Shifting the density of three strictly correlated atoms on 7 sites of a simple cubic lattice

A finite lattice model has three atoms, at most one per site. The sites are A (0,0,0), B (0,1,0), C (4,0,0), D (5,0,0), E (4,1,0), F (5,1,0), G (6,1,0). The soft-core pair energy 100/(1 + r⁶/64) is rounded to w = 98, 89, 50, 34, 2, 1, 0, 0, 0, 0 at squared distances r² = 1, 2, 4, 5, 16, 17, 25, 26, 36, 37. For 0 ≤ x ≤ 0.9 the mean occupations are ρ = A 0.5, B 0.05 + x, C 0.9 − x, D 0.35, E x, F 0.9 − x, G 0.3. A plan is a mixture of configurations (lists of occupied sites) with these means, and V(x) is the least mean repulsion of any plan.

The pair energies are
   B C  D  E  F  G
A 98 2  0  1  0  0
B    1  0  2  0  0
C      98 98 89 34
D         89 98 89
E            98 50
F               98

Lower bounds. For a potential u on the sites, let c be the least of repulsion minus summed u over the 35 configurations. Averaging over a plan gives V(x) ≥ c + Σ u_i ρ_i(x), a line of slope u_B + u_E − u_C − u_F. Each u below is optimal at the stated x, and a configuration that attains c is in brackets.
1. At x = 0, u = (1, 0, 188, 195, 156, 195, 131) has c = 91 − 384 = −293 (ACF) and Σuρ = 452.75 − 227x, so V ≥ 159.75 − 227x.
2. At x = 0.9, u = (49, 50, 25, 39, 42, 39, 0) has c = 98 − 138 = −40 (ABD) and Σuρ = 98.25 + 28x, so V ≥ 58.25 + 28x.
3. Lines 1 and 2 cross at x ≈ 0.40, where u = (1, 0, 139, 146, 147, 155, 100) has c = 91 − 295 = −204 (ACF) and Σuρ = 346.2 − 147x, so V ≥ 142.2 − 147x.
4. Lines 1 and 3 cross at x ≈ 0.22, where u = (1, 0, 179, 186, 147, 177, 122) has c = 100 − 366 = −266 (ACD) and Σuρ = 422.6 − 209x, so V ≥ 156.6 − 209x.
5. Lines 2 and 3 cross at x ≈ 0.48, where u = (46, 47, 38, 46, 48, 55, 0) has c = 98 − 148 = −50 (ABF) and Σuρ = 125.15 + 2x, so V ≥ 75.15 + 2x.
6. Lines 1 and 4 cross at x ≈ 0.18, where u = (1, 0, 179, 186, 147, 186, 131) has c = 91 − 366 = −275 (ACF) and Σuρ = 433.4 − 218x, so V ≥ 158.4 − 218x.
7. Lines 3 and 4 cross at x ≈ 0.23, where u = (1, 0, 157, 164, 147, 155, 100) has c = 100 − 322 = −222 (ACD) and Σuρ = 368.7 − 165x, so V ≥ 146.7 − 165x.
8. Lines 3 and 5 cross at x = 0.45, where u = (46, 46, 38, 46, 47, 55, 0) has c = 98 − 147 = −49 (ABF) and Σuρ = 125.1, so V ≥ 76.1.
9. Lines 2 and 5 cross at x = 0.65, where u = (49, 50, 34, 39, 51, 48, 0) has c = 101 − 150 = −49 (ABE) and Σuρ = 114.45 + 19x, so V ≥ 65.45 + 19x.
10. Lines 3 and 8 cross at x ≈ 0.45, where u = (0, 0, 138, 146, 147, 155, 100) has c = 90 − 293 = −203 (ADE) and Σuρ = 344.8 − 146x, so V ≥ 141.8 − 146x.
11. Lines 5 and 9 cross at x ≈ 0.57, where u = (56, 57, 48, 46, 58, 55, 0) has c = 101 − 171 = −70 (ABE) and Σuρ = 139.65 + 12x, so V ≥ 69.65 + 12x.

Upper bounds. At both ends, and wherever the highest line changes, a plan attains it:
x = 0: 0.4 ACF + 0.2 CFG + 0.15 CDF + 0.1 ADF + 0.1 CDG + 0.05 BCF costs 0.4·91 + 0.2·221 + 0.15·285 + 0.1·98 + 0.1·221 + 0.05·90 = 159.75.
Lines 1 and 6, x = 1.35/9 = 0.15: 0.25 ACF + 0.25 ADF + 0.2 BCF + 0.15 CEG + 0.1 CDG + 0.05 CFG costs 0.25·91 + 0.25·98 + 0.2·90 + 0.15·182 + 0.1·221 + 0.05·221 = 125.7.
Lines 6 and 4, x = 1.8/9 = 0.2: 0.3 ADF + 0.25 BCF + 0.2 CEG + 0.15 ACF + 0.05 ACG + 0.05 CDG costs 0.3·98 + 0.25·90 + 0.2·182 + 0.15·91 + 0.05·36 + 0.05·221 = 114.8.
Lines 4 and 7, x = 9.9/44 = 0.225: 0.325 ADF + 0.275 BCF + 0.225 CEG + 0.075 ACF + 0.075 ACG + 0.025 ACD costs 0.325·98 + 0.275·90 + 0.225·182 + 0.075·91 + 0.075·36 + 0.025·100 = 109.575.
Lines 7 and 3, x = 4.5/18 = 0.25: 0.3 ADF + 0.3 BCF + 0.2 CEG + 0.1 ACG + 0.05 ACF + 0.05 ADE costs 0.3·98 + 0.3·90 + 0.2·182 + 0.1·36 + 0.05·91 + 0.05·90 = 105.45.
Lines 3 and 10, x = 0.4: 0.25 BCG + 0.2 ADE + 0.2 BCF + 0.15 ADF + 0.15 AEF + 0.05 CEG costs 0.25·35 + 0.2·90 + 0.2·90 + 0.15·98 + 0.15·99 + 0.05·182 = 83.4.
Lines 10 and 8, x = 65.7/146 = 0.45: 0.3 BCG + 0.25 ADE + 0.2 AEF + 0.15 BCF + 0.05 ADF + 0.05 BDF costs 0.3·35 + 0.25·90 + 0.2·99 + 0.15·90 + 0.05·98 + 0.05·98 = 76.1.
Lines 8 and 5, x = 0.95/2 = 0.475: 0.3 BCG + 0.275 ADE + 0.2 AEF + 0.125 BCF + 0.075 BDF + 0.025 ABF costs 0.3·35 + 0.275·90 + 0.2·99 + 0.125·90 + 0.075·98 + 0.025·98 = 76.1.
Lines 5 and 11, x = 5.5/10 = 0.55: 0.35 ADE + 0.3 BCG + 0.15 BEF + 0.1 ABF + 0.05 AEF + 0.05 BCF costs 0.35·90 + 0.3·35 + 0.15·100 + 0.1·98 + 0.05·99 + 0.05·90 = 76.25.
Lines 11 and 9, x = 4.2/7 = 0.6: 0.35 ADE + 0.3 BCG + 0.2 BEF + 0.1 ABF + 0.05 ABE costs 0.35·90 + 0.3·35 + 0.2·100 + 0.1·98 + 0.05·101 = 76.85.
Lines 9 and 2, x = 7.2/9 = 0.8: 0.35 BDE + 0.25 ABE + 0.15 AEG + 0.1 ABF + 0.1 BCG + 0.05 BEG costs 0.35·91 + 0.25·101 + 0.15·51 + 0.1·98 + 0.1·35 + 0.05·52 = 80.65.
x = 0.9: 0.35 ABE + 0.25 BDE + 0.25 BEG + 0.1 ABD + 0.05 AEG costs 0.35·101 + 0.25·91 + 0.25·52 + 0.1·98 + 0.05·51 = 83.45.
Mixing neighbouring plans attains it in between, so V is exact throughout. Its greatest sag below its end-to-end chord is 45.5, and relative to that the largest gap was 31% with 2 lines, 9.7% with 3 or 4, 3.0% with 5 to 8 and 0.45% with 9 or 10.

At a kink two potentials are optimal, so their difference stops a combination of counts n from fluctuating:
x | slope | in every optimal plan
0.15 | −227 → −218 | n(ABG) = 1
0.2 | −218 → −209 | n(FG) = 1
0.225 | −209 → −165 | n(ABE) = 1
0.25 | −165 → −147 | n(CD) = 1
0.4 | −147 → −146 | n(AC) = 1
0.45 | −146 → 0 | n(AB) = 1
0.475 | 0 → 2 | n(BE) = 1
0.55 | 2 → 12 | n(DFG) = 1
0.6 | 12 → 19 | n(G) − n(C) = 0
0.8 | 19 → 28 | n(CEF) = 1
For any bias b between −146 and 0, V(x) − bx is least at x = 0.45.